Two-mode Dicke model of 5 qubits with a diamagnetic term

N = 5 qubits with Pauli matrices X, Y, Z couple to two untruncated modes through q = a + a†, q′ = b + b† and y = ΣXᵢ/√N. In units of a's quantum,
H = a†a + 4b†b + ΣZᵢ + 0.25q² + 0.3qy + 0.2q′y.
Enclose the ground energy E over all spin sectors, and ⟨q²⟩.

Bounds and percentage ranges are rounded outwards (lower ends down, upper ends up), and product states' energies are rounded up. Gaps and percentage errors come from the printed numbers.

With |A|² = A†A, a†a = |a − a†|²/4 + q²/4 − 1/2, so the commuting coordinates x = (q, q′, y) have the potential xᵀKx/4, with K = [2, 0, 0.6; 0, 4, 0.4; 0.6, 0.4, 0]. The qubits' splitting is Δ = 2. If their total spin were an oscillator (Holstein–Primakoff), the squared frequencies would be the eigenvalues of diag(1, 4, 2)(K + diag(0, 0, 2)), so z³ − 22z² + 102z − 113.92 = 0 and z ≈ 1.68, 4.22, 16.1. The unrounded roots estimate E as (Σ√z − 7)/2 − 5 ≈ −4.819094. A product state with ⟨X⟩ = 0, and each mode in its best Gaussian state, gives E ≤ −4.792893. Ritz's method on 19926 permutation-symmetric states about it gives E ≤ −4.818943, a gain of C ≈ 0.0261.

From below, subtract |A|²/4 for one operator A on each mode and each qubit, as if the ground state were a Gaussian in x.
For a: A = (a − a†) + 1.391q − 0.004q′ + 0.179y. Its commutator leaves (1.391 − 1)/2 = 0.1955.
For b: A = 2(b − b†) − 0.009q + 1.997q′ + 0.134y. Its commutator leaves (3.994 − 4)/2 = −0.003.
For a qubit: A = −icY + 1.42(X − y/√5) + (0.252q + 0.095q′ + 1.401y)/√5. Its own X has the weight 1.42 + (1.401 − 1.42)/5 = 1.4162, so c = 2/1.4162 ≈ 1.41223 makes the commutator supply Z. In the sum over the group, Σ(X − y/√N)² = N − y² and its cross terms cancel, so the group costs 5(c² + 1.42²)/4 ≤ 5.013492.
Let W's rows be the linear forms in x that end each A. What is left of K is
K + diag(0, 0, 1.42²) − WᵀW = [0.001534, −0.000403, −0.000835; −0.000403, 0.00295, 0.000023; −0.000835, 0.000023, 0.003602].
That is positive semidefinite, with the nonzero pivots 0.0015, 0.0028, 0.0031, so E ≥ 0.1955 − 0.003 − 5.013492 = −4.820992.

With more digits, and with parts of W left out:
restriction | lower bound | gap/C | time
no x in the modes' A (adiabatic) | −7.501 | 103 | 10 ms
W diagonal | −5.285 | 18 | 10 ms
no q or q′ in the qubits' A | −4.850 | 1.2 | 10 ms
no y in the modes' A | −4.846 | 1.0 | 10 ms
no restriction | −4.818985 | 0.0016 | 10 ms
The oscillator estimate is too low by 0.41% to 0.58% of C.

Re-optimized squares give H + 0.01q² ≥ −4.811669 and H − 0.01q² ≥ −4.826383. Subtracting E ≤ −4.818943 and dividing shows 0.7274 ≤ ⟨q²⟩ ≤ 0.744 in the ground state, where a's vacuum has 1.

With one thing changed, and C taken afresh in each row:
change | product state's energy (⟨X⟩ = 0) | oscillator estimate | E | gap/C
mode–qubit couplings × 0.25 | −4.7928932 | −4.7944782 | [−4.7944781, −4.7944776] | 3.2e-4
× 0.5 | −4.7928932 | −4.7992732 | [−4.7992673, −4.7992647] | 4.1e-4
× 0.75 | −4.792893 | −4.807404 | [−4.807372, −4.807358] | 9.7e-4
× 1.5 | −4.79289 | −4.85475 | [−4.85409, −4.85382] | 0.0044
× 2 | −4.7928 | −4.9119 | [−4.9092, −4.9079] | 0.011
each N × 4 | −19.792893 | −19.819094 | [−19.819067, −19.819055] | 4.6e-4
each N × 20 | −99.7928932 | −99.8190938 | [−99.8190889, −99.8190861] | 1.1e-4